Ground state of 21 particles with the Coulomb repulsion 1/r on a cone

21 identical classical particles lie on the cone z = 4ρ, ρ ≤ 1 (ρ is the distance from the z axis). Each of the 210 pairs adds v = 1/r, with r the straight-line distance. Enclose the lowest energy E₀ over all configurations.

Bounds are rounded outwards (lower ones down, upper ones up). Gaps come from the printed bounds.

The tangent in r² at r = 3.08 gives v ≥ 0.48701 − 0.017113r² (rounded outwards). All points lie in a ball of squared radius 289/64, so Σ_pairs r² ≤ 127449/64, and E₀ ≥ 68.1. A regular 21-gon at ρ = 1 has the distances 0.298, 0.59, 0.868, 1.127, 1.36, 1.564, 1.732, 1.862, 1.95, 1.994. Unrounded, they give v = 3.35, 1.70, 1.15, 0.888, 0.735, 0.640, 0.577, 0.537, 0.513, 0.501, so E₀ ≤ 222.5.

The best of 600 numerical descents (point group C1), with its particles grouped by place on the meridian, and with distances and energies from the unrounded positions:
particles | ρ | z | azimuths φ (°) | nearest r | Σv within
1 | 0 | 0 | – | 0.394 | 0
1 | 0.096 | 0.383 | 3 | 0.394 | 0
1 | 0.2 | 0.801 | 188 | 0.512 | 0
1 | 0.291 | 1.163 | 26 | 0.606 | 0
1 | 0.391 | 1.564 | 235 | 0.773 | 0
1 | 0.474 | 1.898 | 114 | 0.824 | 0
1 | 0.509 | 2.038 | 342 | 0.87 | 0
1 | 0.661 | 2.646 | 220 | 0.97 | 0
3 | 0.72 to 0.74 | 2.86 to 2.95 | 44 136 304 | 0.97 to 1.04 | 2.54
10 | 1 | 4 | 0 36 72 108 144 180 216 251 287 324 | 0.61 to 0.62 | 38.63
Pairs between rows add 90.75. The total, verified and rounded up, gives E₀ ≤ 131.92.

Let K(x, x′) = Σ_m K_m(s, s′) cos m(φ − φ′), s being the place on the meridian. If each K_m is a positive semidefinite form in a few functions of s, then Σ_ij K, with i = j included, is a sum of squares. Subtracting it and sharing the one-body terms among the pairs gives E₀ ≥ 210 min [v − 2K(x, x′) + W(x) + W(x′)] with W = −K(x, x)/20. With functions adapted to the trial configuration above, a semidefinite program picks K at sampled positions, and the minimum is then bounded rigorously on small cells that cover all positions. Its dual, the relaxed optimum, is a pair distribution that no configuration need have. The table gives its (uncertified) particle count and mean z in zones cut midway between the rows above, omitting zones with under 0.01 and merging neighbours whose means nearly coincide. Gaps are relative to 21a|v′(a)| = 34.0, with a = 0.618 the median nearest distance.
functions for m = 0, 1, … | relaxed optimum | lower bound | gap | seconds
6 2 1 | 3.16 at ≈0, 0.02 at 0.41, 0.75 at 0.85, 0.02 at 1.11, 2.99 at 1.52, 0.09 at 1.75, 0.92 at 2.23, 0.9 at 2.75, 1.14 at 3.02, 11.01 at 3.98 | 116.4 | 46% | 5.2
8 4 3 1 | 2.21 at ≈0, 0.28 at 0.57, 1.82 at 0.9, 0.27 at 1.15, 1.52 at 1.69, 0.89 at 2.18, 2.21 at 2.54, 1.07 at 3.16, 10.73 at 3.99 | 125.39 | 19% | 5.6
11 7 5 4 2 1 | 1.42 at ≈0, 1.13 at 0.55, 0.47 at 0.68, 1.34 at 1.22, 0.59 at 1.46, 0.99 at 1.86, 1.21 at 2.1, 0.94 at 2.55, 2.85 at 2.94, 10.06 at 3.99 | 130.30 | 4.8% | 6.1
13 11 9 7 6 4 3 1 1 | 1.23 at ≈0, 1.21 at 0.49, 0.4 at 0.81, 1.52 at 1.16, 0.32 at 1.5, 1.6 at 1.84, 1.01 at 2.15, 0.65 at 2.52, 3.46 at 2.96, 9.6 at 4 | 131.29 | 1.9% | 17
13 12 12 11 10 8 6 5 4 2 1 1 | 1.22 at ≈0, 1.21 at 0.48, 0.49 at 0.84, 1.48 at 1.18, 0.36 at 1.58, 1.65 at 1.86, 0.96 at 2.19, 0.58 at 2.56, 3.45 at 2.96, 9.6 at 4 | 131.33 | 1.7% | 21

A harmonic costs nothing on a thin ring where its own sum vanishes. On the trial's largest row, the unrounded angles give Σ_ij cos m(φ − φ′) = 0.0007, 0.002, 0.0004, 0.0005, 2×10⁻⁶, 0.001, 0.002, 0.03, 0.06, 99.75, 0.08 for m = 1 to 11. Of the best kernel's gap of 0.59 (with shares from unrounded values), 17% is the trial's Σ_ij K, led by m = 0 (14%). Passing from sampled positions to whole cells loses 63%, and the rest is pairs above the minimum.

The number n of particles with z < 3.5 is 11 in the trial and 11.4 in the best kernel's relaxed optimum. Once n is fixed, pairs with two, one or no particles there can have separate minima. For n = 11 a new kernel gives 55 × 0.60792 + 110 × 0.63061 + 45 × 0.63978 ≥ 131.59. One more kernel is made for n = 0 to 10 together and one for n = 12 to 21 together (43 s in all), and each n takes the best bound from any kernel, the earlier ones included:
n | E, at least
0 to 8 | 133.75
9 | 132.98
10 | 132.21
11 | 131.59
12 | 131.66
13 | 132.09
14 to 21 | 132.51
Bounds above 131.92 rule out all but n = 11 and 12 for a ground state. In all, 131.59 ≤ E₀ ≤ 131.92, a gap of 0.97% against the tangent's 188%.